Jaynes–Cummings–Hubbard model on the three-leg ladder at filling 2

Each site of the infinite three-leg ladder (A sites on the middle leg, B sites on the outer two) holds any number of photons a, and one two-level atom with lowering operator σ, so that n = a†a + σ†σ counts excitations. An A site (1/3 of all) has 2 middle bonds and 2 rung bonds, and a B site has 2 outer bonds and 1 rung bond.
H = −Σ_middle K_ij − 2 Σ_outer K_ij − Σ_rung K_ij + Σ u_i, with K_ij = a_i†a_j + h.c. and u = −200(a†σ + σ†a).
Bound e, the lowest energy per site at mean density ⟨n⟩ = 2.

Bounds and percentage ranges are rounded outwards (lower ends down, upper ends up), and the tail's coefficients down. Gaps and other percentages come from the printed numbers.

Anderson's bound writes H as a sum of overlapping cluster Hamiltonians h, each at least its lowest level. A chemical potential handles the density: replacing u by v = u + 74n shifts e by 148. Each h conserves N = Σ n, so small N can be diagonalized (levels at or near the minimum are rounded down, to certified floors). For the tail of large N, h is bounded by a sum of one-site floors, since ±K_ij ≤ n_i + n_j, and a tangent to the lower polariton, −200√n, gives u ≥ −825/4 − (1600/33)n.
A middle bond has h = −K₁₂ + ¼(v₁ + v₂). For N = 0…6 the lowest levels are 0, −32.002, −63.05, −66.704, −68.6293, −67.786, −65.46. For whole n the floor is (355/66)n − 51.5625 ≥ 5n − 51.5625 on each end, so h ≥ 5N − 103.125, which is at least −68.125 from N = 7 on.
An outer bond has h = −2K₁₂ + 0.4(v₁ + v₂). For N = 0…6 the lowest levels are 0, −51.406, −100.925, −107.341, −110.658, −109.805, −106.493. For whole n the floor is 8.206n − 82.5 ≥ 8n − 82.5 on each end, so h ≥ 8N − 165, which is at least −109 from N = 7 on.
A rung bond, from A to B, has h = −K₁₂ + ¼v₁ + 0.2v₂. For N = 0…7 the lowest levels are 0, −31.542, −56.756, −60.204, −61.9739, −61.36, −59.402, −56.363. For whole n the floor is (355/66)n − 51.5625 ≥ 4.1n − 51.5625 on A and (677/165)n − 41.25 ≥ 4.1n − 41.25 on B, so h ≥ 4.1N − 92.8125, which is at least −60.0125 from N = 8 on.
So e ≥ −148 + 1/3 × (−68.6293) + 2/3 × (−110.658) + 2/3 × (−61.9739) ≥ −285.965.

Trial states bound e from above. The best Gutzwiller product of one-site states that was found has probabilities P(0), P(1), … ≈ <0.001, 0.144, 0.709, 0.140, 0.007, <0.001, … with |⟨a⟩| = 0.94 and |⟨σ⟩| = 0.34 on B, and <0.001, 0.130, 0.762, 0.105, 0.003, <0.001, … with |⟨a⟩| = 0.86 and |⟨σ⟩| = 0.31 on A. From its unrounded amplitudes, on-site energy −280.08 and hopping −3.957 give e ≤ −284.037. Products of clusters of 2 sites, holding 1/2 of the middle bonds and 1/2 of the outer bonds, give −284.160. Matrix-product states of bond dimension 2, 4, 8 and 12 give −284.190, −284.333, −284.343 and −284.381.

In the table, a cluster's bonds first have equal weights within a class, each with its share of its ends. Then each u, n and bond gets its own weight. The chemical potential is optimized for every entry. Sectors up to the listed N (lower for a row's smaller clusters) are certified one by one, on symmetric states, which hold the lowest level by Perron–Frobenius. A star is all the bonds at one site. An asterisk means that the tail's floor is reached, so a higher N could do better. Gaps from the reweighted bounds to −284.381 are relative to T = 4.05, the size of the hopping energy in the matrix-product state.
clusters | sites | N ≤ | states in the largest sector | e ≥ (equal) | e ≥ (reweighted) | gap | seconds
bonds | 2, 2, 2 | 18 | 72 | −285.965 | −285.958 | 39% | 0.4
pairs of adjacent bonds of one class | 3, 3, 3 | 26 | 1379 | −285.354 | −285.276 | 22% | 8
4-rings | 4 | 20 | 10740 | −285.210 | −285.210 | 20% | 4
stars | 5, 4 | 20 | 59481 | −312.372* | −285.027* | 16% | 41

For the stars, leaving the weights of n, of u or of the bonds unoptimized gives −287.652, −286.361 or −285.082. With all weights free, also making equivalent sites agree on every P(n) up to n = 5 gives −284.924. Thus −284.924 ≤ e ≤ −284.381, and the Gutzwiller bound is too high by 8.4% to 22% of T.

With the hopping scaled by s, using reweighted bonds:
s | e ≥ | Gutzwiller e ≤
1/4 | −283.092 | −282.842
1/2 | −283.776 | −282.842
3/4 | −284.769 | −283.187
5/4 | −287.273 | −285.116
3/2 | −288.670 | −286.323
2 | −291.617 | −288.957
As e is concave in s, the true hopping energy at s = 1 is at least (−291.617 + 284.381)/1 = −7.236 and at most (−284.381 + 283.092)/0.75 < −1.718.